# A lower bound from local energies: one C–C π bond and one C–H σ bond of acrylic acid

Acrylic acid (C₃H₄O₂, SMILES C=CC(=O)O, with its heavy atoms numbered from the left). Bond lengths in Å: C1–C2 1.33; C1–H7 1.08. We keep 4 electrons in 4 atom-centred combinations of RHF/6-31G orbitals, and freeze the other 34. They are 1 = sp(C1→H7), 2 = s(H7), 3 = p(C1), 4 = p(C2). Only the Coulomb integrals (pp|qq) and the larger exchange integrals (pq|pq) are kept, and the mean field of the others is included in h.

H = Σ h_pq E_pq + ½ Σ (pq|rs) (E_pq E_rs − δ_qr E_ps), where E_pq = a†_p↑ a_q↑ + a†_p↓ a_q↓. It is defined by these rounded integrals, in units of 10 millihartree, with h_pq = h_qp and (pq|rs) = (qp|rs) = (rs|pq). Any others are zero.
h11 = −188, h22 = −144, h33 = −167, h44 = −132, h12 = −42, h34 = −16
(11|11) = 81, (11|22) = 50, (11|33) = 61, (11|44) = 31, (22|22) = 83, (22|33) = 37, (22|44) = 23, (33|33) = 60, (33|44) = 33, (44|44) = 60
(13|13) = 7

Proved bounds are rounded outwards, and the gaps between them come from the printed numbers. Means, estimates and other approximate numbers below are rounded one at a time, so a list of them can miss its exact total in the last digit, and one that shows as zero may just be small. The bounds and gains that are used to compare choices come from unrounded coefficients, so a proof with rounded ones can differ from them. Choices that are combined are tuned again together, so their gains do not simply add.

The aim is to bound the lowest energy E with two up and two down electrons from below, using only a guess at the sizes of the ground state's amplitudes.

## A trial state

For an upper bound use a Gutzwiller state ψ. Start from the determinant with these molecular orbitals, given as unnormalized combinations of orbitals 1 to 4:
two electrons in each of (20, 17, 0, 0) and (0, 0, 17, 20)
Expand it in occupations of the original orbitals, and multiply each term by g_p for every doubly occupied p, with g = (0.8, 0.85, 0.65, 0.65).
Let z1 be the number of electrons in orbital 1 minus one, m1 its up electrons minus its down electrons, and so on. Summing exactly over the determinants of ψ gives, after rounding,
⟨z⟩ ≈ (0.11, −0.11, −0.10, 0.10)
⟨z²⟩ ≈ (0.41, 0.41, 0.31, 0.31)
The off-diagonal elements of h contribute −111.186 to its energy and the rest of H −380.387, both rounded up, so E ≤ −491.57.

## One square for each pair of determinants

Choose any positive number u_I for each determinant I. If H connects I and J by the element t, take the vector v = u_J |I⟩ ± u_I |J⟩, with the sign of t. The nonnegative operator |t| v v†/(u_I u_J) has that same element, and has |t| u_J/u_I and |t| u_I/u_J on its diagonal. Subtracting one of these for every such pair leaves a diagonal operator, with the values
e_I = H_II − Σ_J |H_IJ| u_J/u_I, summed over J ≠ I.
So E is at least the lowest of these local energies, which is Barta's inequality. The off-diagonal elements of H are the h_pq, for an electron that moves between p and q, and the exchange integrals (pq|pq), for two opposite spins that change places or a pair that moves. Measure the local energies from −403, the lowest H_II, and write a determinant by what each orbital holds.

Taking every u = 1 gives Gershgorin's bound.

The lowest local energies are those of these determinants, and of any with the same sum:
|↑↓↑↓⟩: 0 − 2·42 − 2·16 = −116
|↑↓↓↑⟩: 7 − 2·42 − 2·16 − 7 = −116
|20↑↓⟩: 19 − 2·42 − 2·16 = −97
So E ≥ −403 − 116 = −519. The mean local energy, weighted by u², is about −43.94.
That mean is the energy of u itself when the signs are ignored, so no choice of u can give a bound above it.

## Improving the guess

Raising u for a determinant raises its own local energy and lowers its neighbours'. So u should grow where the local energy is lowest. Take u to be a product of factors g^f, like a Jastrow factor, where each f is a simple function of the occupations. These are the families to try:
- each orbital's charge: z1, z2, z3, z4
- Gutzwiller factors: z1², z2², z3², z4²
- spins across the strong hops: m1 m2, m3 m4
- charges across the strong hops: z1 z2, z3 z4
- both ends of a strong hop charged: z1² z2², z3² z4²
- other pairs of charges: z1 z3, z1 z4, z2 z3, z2 z4
- other coupled spins: m1 m3
A family is promising if it accounts for much of the variation in the local energy. So each round shows the share of its variance, weighted by u², that a least-squares fit gains from the family. But the bound depends only on the lowest local energies, so a family helps only if it tells those determinants from their neighbours. The last column is the lowest local energy with that family added, when all the g are tuned to make it highest (computed, not proved). We take the best by that column, for up to four rounds. After each choice we tune the g with a preference for values near 1, round them, and then adjust them in steps of 0.01 to raise the bound. That preference, as well as the rounding, can leave the bound below the value in the table.

## Round 1

| family | share of the variance | lowest local energy |
| --- | --- | --- |
| each orbital's charge | 8% | −116.0 |
| Gutzwiller factors | 18% | −106.0 |
| spins across the strong hops | 49% | −106.0 |
| charges across the strong hops | 34% | −106.9 |
| both ends of a strong hop charged | 0% | −106.0 |
| other pairs of charges | 66% | −116.0 |
| other coupled spins | 7% | −116.0 |

Take spins across the strong hops. Tuning, rounding and adjusting the g gives
u = 0.91^(m1 m2) · 0.92^(m3 m4)

The lowest local energies are those of these determinants, and of any with the same sum, where the ratios are shown rounded:
|↑↓↑↓⟩: 0 − 84·0.91 − 32·0.92 ≈ −105.88
|↑↓↓↑⟩: 7 − 84·0.910 − 32·0.920 − 7·0.701 ≈ −103.79
|2002⟩: 28 − 84·1.0989 − 32·1.0870 − 7·1.0000 ≈ −106.09
So E ≥ −403 − 106.1 = −509.1. The mean local energy, weighted by u², is about −49.10.

## Round 2

| family | share of the variance | lowest local energy |
| --- | --- | --- |
| each orbital's charge | 8% | −97.8 |
| Gutzwiller factors | 5% | −106.0 |
| charges across the strong hops | 30% | −103.2 |
| both ends of a strong hop charged | 0% | −106.0 |
| other pairs of charges | 44% | −97.1 |
| other coupled spins | 0% | −105.4 |

Take other pairs of charges. Tuning, rounding and adjusting the g gives
u = 0.89^(m1 m2) · 0.69^(m3 m4) · 1.2^(z1 z3) · 1.29^(z1 z4) · 1.28^(z2 z3) · 1.2^(z2 z4)

The lowest local energies are those of these determinants, and of any with the same sum, where the ratios are shown rounded:
|20↑↓⟩: 19 − 84·1.1236 − 16·0.7912 − 16·0.6017 ≈ −97.67
|2002⟩: 28 − 84·0.9799 − 32·1.2639 − 7·0.3668 ≈ −97.32
|2020⟩: 64 − 84·1.2884 − 32·1.6618 ≈ −97.40
So E ≥ −403 − 97.67 = −500.67. The mean local energy, weighted by u², is about −68.19.

## Round 3

| family | share of the variance | lowest local energy |
| --- | --- | --- |
| each orbital's charge | 13% | −91.0 |
| Gutzwiller factors | 4% | −97.1 |
| charges across the strong hops | 4% | −97.1 |
| both ends of a strong hop charged | 4% | −97.1 |
| other coupled spins | 0% | −96.6 |

Take each orbital's charge. Tuning, rounding and adjusting the g gives
u = 0.82^(m1 m2) · 0.67^(m3 m4) · 1.52^(z1 z3) · 1.59^(z1 z4) · 1.59^(z2 z3) · 1.52^(z2 z4) · 1.12^(z1) · 0.95^(z2) · 0.9^(z3) · 1.04^(z4)

The lowest local energies are those of these determinants, and of any with the same sum, where the ratios are shown rounded:
|↑↓↑↓⟩: 0 − 42·0.9667 − 42·0.6955 − 16·0.7742 − 16·0.5798 ≈ −91.48
|2020⟩: 64 − 84·1.132 − 32·1.887 ≈ −91.47
|0202⟩: 86 − 84·1.57321 − 32·1.41332 ≈ −91.38
So E ≥ −403 − 91.48 = −494.48. The mean local energy, weighted by u², is about −76.97.

## Round 4

| family | share of the variance | lowest local energy |
| --- | --- | --- |
| Gutzwiller factors | 9% | −91.0 |
| charges across the strong hops | 9% | −91.0 |
| both ends of a strong hop charged | 9% | −91.0 |
| other coupled spins | 1% | −89.6 |

Take other coupled spins. Tuning, rounding and adjusting the g gives
u = 0.82^(m1 m2) · 0.68^(m3 m4) · 1.53^(z1 z3) · 1.59^(z1 z4) · 1.6^(z2 z3) · 1.53^(z2 z4) · 1.13^(z1) · 0.96^(z2) · 0.9^(z3) · 1.03^(z4) · 1.03^(m1 m3)

The lowest local energies are those of these determinants, and of any with the same sum, where the ratios are shown rounded:
|20↑↓⟩: 19 − 42·1.067 − 42·1.006 − 16·0.846 − 16·0.547 ≈ −90.35
|2002⟩: 28 − 84·0.95333 − 32·1.18239 − 7·0.09802 ≈ −90.60
|02↑↓⟩: 52 − 42·1.4785 − 42·1.3937 − 16·0.7161 − 16·0.6457 ≈ −90.42
So E ≥ −403 − 90.61 = −493.61. The mean local energy, weighted by u², is about −76.97.

## Where the slack is

The bound is about 2.04 below the upper bound. In ψ the squares account for 0.76 of that, and local energies above the lowest for 1.28. A perfect u would give about −491.96 (computed, not proved), which is the lowest energy if every off-diagonal element of H is made negative. That is E itself, to these digits, so the fermions' signs cost nothing here.

## Result

So −493.61 ≤ E ≤ −491.57 is proved for this Hamiltonian. The window is 2.04 wide (about 20 millihartree). Diagonalizing in floating point gives E ≈ −491.96, which isn't part of the proof.

# The same method for one C–C π bond and one C–H σ bond of acrylic acid with its C1–H7 bond stretched to 1.30 Å

Acrylic acid (C₃H₄O₂, SMILES C=CC(=O)O, with its heavy atoms numbered from the left), with its C1–H7 bond stretched from 1.08 to 1.30 Å. Bond lengths in Å: C1–C2 1.32. We keep 4 electrons in 4 atom-centred combinations of RHF/6-31G orbitals, and freeze the other 34. They are 1 = sp(C1→H7), 2 = s(H7), 3 = p(C1), 4 = p(C2). Only the Coulomb integrals (pp|qq) and the larger exchange integrals (pq|pq) are kept, and the mean field of the others is included in h.

H = Σ h_pq E_pq + ½ Σ (pq|rs) (E_pq E_rs − δ_qr E_ps), where E_pq = a†_p↑ a_q↑ + a†_p↓ a_q↓. It is defined by these rounded integrals, in units of 10 millihartree, with h_pq = h_qp and (pq|rs) = (qp|rs) = (rs|pq). Any others are zero.
h11 = −181, h22 = −140, h33 = −162, h44 = −130, h12 = −30, h34 = −16
(11|11) = 76, (11|22) = 44, (11|33) = 59, (11|44) = 31, (22|22) = 77, (22|33) = 34, (22|44) = 22, (33|33) = 60, (33|44) = 33, (44|44) = 60
(13|13) = 6

The aim is to bound the lowest energy E with two up and two down electrons from below, using only a guess at the sizes of the ground state's amplitudes.

## A trial state

For an upper bound use a Gutzwiller state ψ. Start from the determinant with these molecular orbitals, given as unnormalized combinations of orbitals 1 to 4:
two electrons in each of (20, 17, 0, 0) and (0, 0, 9, 10)
Expand it in occupations of the original orbitals, and multiply each term by g_p for every doubly occupied p, with g = (0.75, 0.75, 0.65, 0.65).
Summing exactly over the determinants of ψ gives, after rounding,
⟨z⟩ ≈ (0.12, −0.12, −0.06, 0.06)
⟨z²⟩ ≈ (0.37, 0.37, 0.30, 0.30)
The off-diagonal elements of h contribute −86.477 to its energy and the rest of H −374.399, both rounded up, so E ≤ −460.87.

## One square for each pair of determinants

The off-diagonal elements of H are the h_pq, for an electron that moves between p and q, and the exchange integrals (pq|pq), for two opposite spins that change places or a pair that moves. Measure the local energies from −396, the lowest H_II, and write a determinant by what each orbital holds.

Taking every u = 1 gives Gershgorin's bound.

The lowest local energies are those of these determinants, and of any with the same sum:
|↑↓↑↓⟩: 0 − 2·30 − 2·16 = −92
|↑↓↓↑⟩: 6 − 2·30 − 2·16 − 6 = −92
|20↑↓⟩: 25 − 2·30 − 2·16 = −67
So E ≥ −396 − 92 = −488. The mean local energy, weighted by u², is about −28.92.

## Improving the guess

Take u to be a product of factors g^f, like a Jastrow factor, where each f is a simple function of the occupations. These are the families to try:
- each orbital's charge: z1, z2, z3, z4
- Gutzwiller factors: z1², z2², z3², z4²
- spins across the strong hops: m1 m2, m3 m4
- charges across the strong hops: z1 z2, z3 z4
- both ends of a strong hop charged: z1² z2², z3² z4²
- other pairs of charges: z1 z3, z1 z4, z2 z3, z2 z4
- other coupled spins: m1 m3
The last column is the lowest local energy with that family added, when all the g are tuned to make it highest (computed, not proved).

## Round 1

| family | share of the variance | lowest local energy |
| --- | --- | --- |
| each orbital's charge | 4% | −92.0 |
| Gutzwiller factors | 27% | −79.1 |
| spins across the strong hops | 49% | −79.1 |
| charges across the strong hops | 28% | −80.7 |
| both ends of a strong hop charged | 1% | −79.1 |
| other pairs of charges | 69% | −92.0 |
| other coupled spins | 6% | −92.0 |

Take Gutzwiller factors. Tuning, rounding and adjusting the g gives
u = 0.92^(z1²) · 0.93^(z2²) · 0.93^(z3²) · 0.93^(z4²)

The lowest local energies are those of these determinants, and of any with the same sum, where the ratios are shown rounded:
|↑↓↑↓⟩: 0 − 60·0.8556 − 32·0.8649 ≈ −79.01
|↑↓↓↑⟩: 6 − 60·0.8556 − 32·0.8649 − 6·1.0000 ≈ −79.01
|2002⟩: 34 − 60·1.16877 − 32·1.15620 − 6·1.00000 ≈ −79.12
So E ≥ −396 − 79.13 = −475.13. The mean local energy, weighted by u², is about −31.55.

## Round 2

| family | share of the variance | lowest local energy |
| --- | --- | --- |
| each orbital's charge | 4% | −73.5 |
| spins across the strong hops | 41% | −79.1 |
| charges across the strong hops | 49% | −76.7 |
| both ends of a strong hop charged | 17% | −79.1 |
| other pairs of charges | 51% | −70.9 |
| other coupled spins | 8% | −79.1 |

Take other pairs of charges. Tuning, rounding and adjusting the g gives
u = 0.91^(z1²) · 0.9^(z2²) · 0.83^(z3²) · 0.83^(z4²) · 1.18^(z1 z3) · 1.27^(z1 z4) · 1.27^(z2 z3) · 1.17^(z2 z4)

The lowest local energies are those of these determinants, and of any with the same sum, where the ratios are shown rounded:
|↑↓↑↓⟩: 0 − 60·0.8190 − 32·0.6889 ≈ −71.18
|↑↓↓↑⟩: 6 − 60·0.8190 − 32·0.6889 − 6·1.0000 ≈ −71.18
|↑↓02⟩: 25 − 32·1.4516 − 30·0.9568 − 30·0.7010 ≈ −71.19
So E ≥ −396 − 71.19 = −467.19. The mean local energy, weighted by u², is about −39.83.

## Round 3

| family | share of the variance | lowest local energy |
| --- | --- | --- |
| each orbital's charge | 5% | −67.1 |
| spins across the strong hops | 41% | −70.9 |
| charges across the strong hops | 0% | −70.9 |
| both ends of a strong hop charged | 2% | −70.9 |
| other coupled spins | 9% | −70.9 |

Take each orbital's charge. Tuning, rounding and adjusting the g gives
u = 0.87^(z1²) · 0.87^(z2²) · 0.82^(z3²) · 0.82^(z4²) · 1.46^(z1 z3) · 1.54^(z1 z4) · 1.54^(z2 z3) · 1.46^(z2 z4) · 1.13^(z1) · 0.99^(z2) · 0.89^(z3)

The lowest local energies are those of these determinants, and of any with the same sum, where the ratios are shown rounded:
|↑↓↑↓⟩: 0 − 30·0.864 − 30·0.663 − 16·0.756 − 16·0.598 ≈ −67.47
|↑↓↓↑⟩: 6 − 30·0.864 − 30·0.663 − 16·0.756 − 16·0.598 − 6·1.000 ≈ −67.47
|2002⟩: 34 − 60·1.04036 − 32·1.18967 − 6·0.11029 ≈ −67.15
So E ≥ −396 − 67.48 = −463.48. The mean local energy, weighted by u², is about −44.18.

## Round 4

| family | share of the variance | lowest local energy |
| --- | --- | --- |
| spins across the strong hops | 48% | −67.1 |
| charges across the strong hops | 0% | −67.1 |
| both ends of a strong hop charged | 1% | −67.1 |
| other coupled spins | 11% | −67.1 |

None of these beats the previous table's best by more than 2 millihartree, so stop.

## Where the slack is

The bound is about 2.61 below the upper bound. In ψ the squares account for 1.57 of that, and local energies above the lowest for 1.03. Rounding accounts for the remaining 0.01. A perfect u would give about −461.25 (computed, not proved), which is the lowest energy if every off-diagonal element of H is made negative. That is E itself, to these digits, so the fermions' signs cost nothing here.

## Result

So −463.48 ≤ E ≤ −460.87 is proved for this Hamiltonian. The window is 2.61 wide (about 26 millihartree). Diagonalizing in floating point gives E ≈ −461.25, which isn't part of the proof.

# The same method for one C–C π bond and one C–H σ bond of acrylic acid with its C1–H7 bond stretched to 1.85 Å

Acrylic acid (C₃H₄O₂, SMILES C=CC(=O)O, with its heavy atoms numbered from the left), with its C1–H7 bond stretched from 1.08 to 1.85 Å. Bond lengths in Å: C1–C2 1.33. We keep 4 electrons in 4 atom-centred combinations of RHF/6-31G orbitals, and freeze the other 34. They are 1 = sp(C1→H7), 2 = s(H7), 3 = p(C1), 4 = p(C2). Only the Coulomb integrals (pp|qq) and the larger exchange integrals (pq|pq) are kept, and the mean field of the others is included in h.

H = Σ h_pq E_pq + ½ Σ (pq|rs) (E_pq E_rs − δ_qr E_ps), where E_pq = a†_p↑ a_q↑ + a†_p↓ a_q↓. It is defined by these rounded integrals, in units of 10 millihartree, with h_pq = h_qp and (pq|rs) = (qp|rs) = (rs|pq). Any others are zero.
h11 = −165, h22 = −124, h33 = −152, h44 = −128, h12 = −14, h34 = −16
(11|11) = 67, (11|22) = 34, (11|33) = 55, (11|44) = 30, (22|22) = 67, (22|33) = 27, (22|44) = 19, (33|33) = 60, (33|44) = 33, (44|44) = 60
(13|13) = 5

The aim is to bound the lowest energy E with two up and two down electrons from below, using only a guess at the sizes of the ground state's amplitudes.

## A trial state

For an upper bound use a Gutzwiller state ψ. Start from the determinant with these molecular orbitals, given as unnormalized combinations of orbitals 1 to 4:
two electrons in each of (10, 9, 0, 0) and (0, 0, 9, 10)
Expand it in occupations of the original orbitals, and multiply each term by g_p for every doubly occupied p, with g = (0.6, 0.6, 0.7, 0.7).
Summing exactly over the determinants of ψ gives, after rounding,
⟨z⟩ ≈ (0.06, −0.06, −0.07, 0.07)
⟨z²⟩ ≈ (0.27, 0.27, 0.33, 0.33)
The off-diagonal elements of h contribute −54.711 to its energy and the rest of H −356.369, both rounded up, so E ≤ −411.08.

## One square for each pair of determinants

The off-diagonal elements of H are the h_pq, for an electron that moves between p and q, and the exchange integrals (pq|pq), for two opposite spins that change places or a pair that moves. Measure the local energies from −376, the lowest H_II, and write a determinant by what each orbital holds.

Taking every u = 1 gives Gershgorin's bound.

The lowest local energies are those of these determinants, and of any with the same sum:
|↑↓↑↓⟩: 0 − 2·16 − 2·14 = −60
|↑↓↓↑⟩: 5 − 2·16 − 2·14 − 5 = −60
|↑↓02⟩: 23 − 2·16 − 2·14 = −37
So E ≥ −376 − 60 = −436. The mean local energy, weighted by u², is about −8.39.

## Improving the guess

Take u to be a product of factors g^f, like a Jastrow factor, where each f is a simple function of the occupations. These are the families to try:
- each orbital's charge: z1, z2, z3, z4
- Gutzwiller factors: z1², z2², z3², z4²
- spins across the strong hops: m1 m2, m3 m4
- charges across the strong hops: z1 z2, z3 z4
- both ends of a strong hop charged: z1² z2², z3² z4²
- other pairs of charges: z1 z3, z1 z4, z2 z3, z2 z4
- other coupled spins: m1 m3
The last column is the lowest local energy with that family added, when all the g are tuned to make it highest (computed, not proved).

## Round 1

| family | share of the variance | lowest local energy |
| --- | --- | --- |
| each orbital's charge | 2% | −60.0 |
| Gutzwiller factors | 45% | −46.1 |
| spins across the strong hops | 42% | −46.1 |
| charges across the strong hops | 16% | −48.6 |
| both ends of a strong hop charged | 6% | −46.1 |
| other pairs of charges | 68% | −60.0 |
| other coupled spins | 4% | −60.0 |

Take Gutzwiller factors. Tuning, rounding and adjusting the g gives
u = 0.88^(z1²) · 0.88^(z2²) · 0.87^(z3²) · 0.88^(z4²)

The lowest local energies are those of these determinants, and of any with the same sum, where the ratios are shown rounded:
|↑↓↑↓⟩: 0 − 32·0.766 − 28·0.774 ≈ −46.18
|↑↓↓↑⟩: 5 − 32·0.766 − 28·0.774 − 5·1.000 ≈ −46.18
|2002⟩: 37 − 32·1.3062 − 28·1.2913 − 5·1.0000 ≈ −45.95
So E ≥ −376 − 46.19 = −422.19. The mean local energy, weighted by u², is about −12.79.

## Round 2

| family | share of the variance | lowest local energy |
| --- | --- | --- |
| each orbital's charge | 3% | −42.7 |
| spins across the strong hops | 33% | −46.1 |
| charges across the strong hops | 40% | −44.4 |
| both ends of a strong hop charged | 15% | −46.1 |
| other pairs of charges | 44% | −39.2 |
| other coupled spins | 6% | −46.1 |

Take other pairs of charges. Tuning, rounding and adjusting the g gives
u = 0.78^(z1²) · 0.77^(z2²) · 0.84^(z3²) · 0.84^(z4²) · 1.2^(z1 z3) · 1.33^(z1 z4) · 1.33^(z2 z3) · 1.2^(z2 z4)

The lowest local energies are those of these determinants, and of any with the same sum, where the ratios are shown rounded:
|↑↓↑↓⟩: 0 − 32·0.7056 − 28·0.6006 ≈ −39.40
|↑↓02⟩: 23 − 32·1.41723 − 14·0.73778 − 14·0.48893 ≈ −39.53
|2002⟩: 37 − 28·1.355 − 32·1.154 − 5·0.320 ≈ −39.47
So E ≥ −376 − 39.53 = −415.53. The mean local energy, weighted by u², is about −19.77.

## Round 3

| family | share of the variance | lowest local energy |
| --- | --- | --- |
| each orbital's charge | 4% | −37.3 |
| spins across the strong hops | 34% | −39.2 |
| charges across the strong hops | 0% | −39.2 |
| both ends of a strong hop charged | 1% | −39.2 |
| other coupled spins | 8% | −39.2 |

Take each orbital's charge. Tuning, rounding and adjusting the g gives
u = 0.77^(z1²) · 0.77^(z2²) · 0.81^(z3²) · 0.8^(z4²) · 1.34^(z1 z3) · 1.45^(z1 z4) · 1.45^(z2 z3) · 1.35^(z2 z4) · 1.14^(z1) · 1.02^(z2) · 0.87^(z3) · 0.99^(z4)

The lowest local energies are those of these determinants, and of any with the same sum, where the ratios are shown rounded:
|↑↓↑↓⟩: 0 − 16·0.73738 − 14·0.66265 − 16·0.56945 − 14·0.53049 ≈ −37.61
|↑↓↓↑⟩: 5 − 16·0.73738 − 14·0.66265 − 16·0.56945 − 14·0.53049 − 5·1.00000 ≈ −37.61
|↑↓02⟩: 23 − 32·1.3562 − 14·0.7702 − 14·0.4564 ≈ −37.57
So E ≥ −376 − 37.62 = −413.62. The mean local energy, weighted by u², is about −21.52.

## Round 4

| family | share of the variance | lowest local energy |
| --- | --- | --- |
| spins across the strong hops | 38% | −37.3 |
| charges across the strong hops | 0% | −37.3 |
| both ends of a strong hop charged | 1% | −37.3 |
| other coupled spins | 9% | −37.3 |

None of these beats the previous table's best by more than 2 millihartree, so stop.

## Where the slack is

The bound is about 2.54 below the upper bound. In ψ the squares account for 1.55 of that, and local energies above the lowest for 0.99. A perfect u would give about −411.58 (computed, not proved), which is the lowest energy if every off-diagonal element of H is made negative. That is E itself, to these digits, so the fermions' signs cost nothing here.

## Result

So −413.62 ≤ E ≤ −411.08 is proved for this Hamiltonian. The window is 2.54 wide (about 25 millihartree). Diagonalizing in floating point gives E ≈ −411.58, which isn't part of the proof.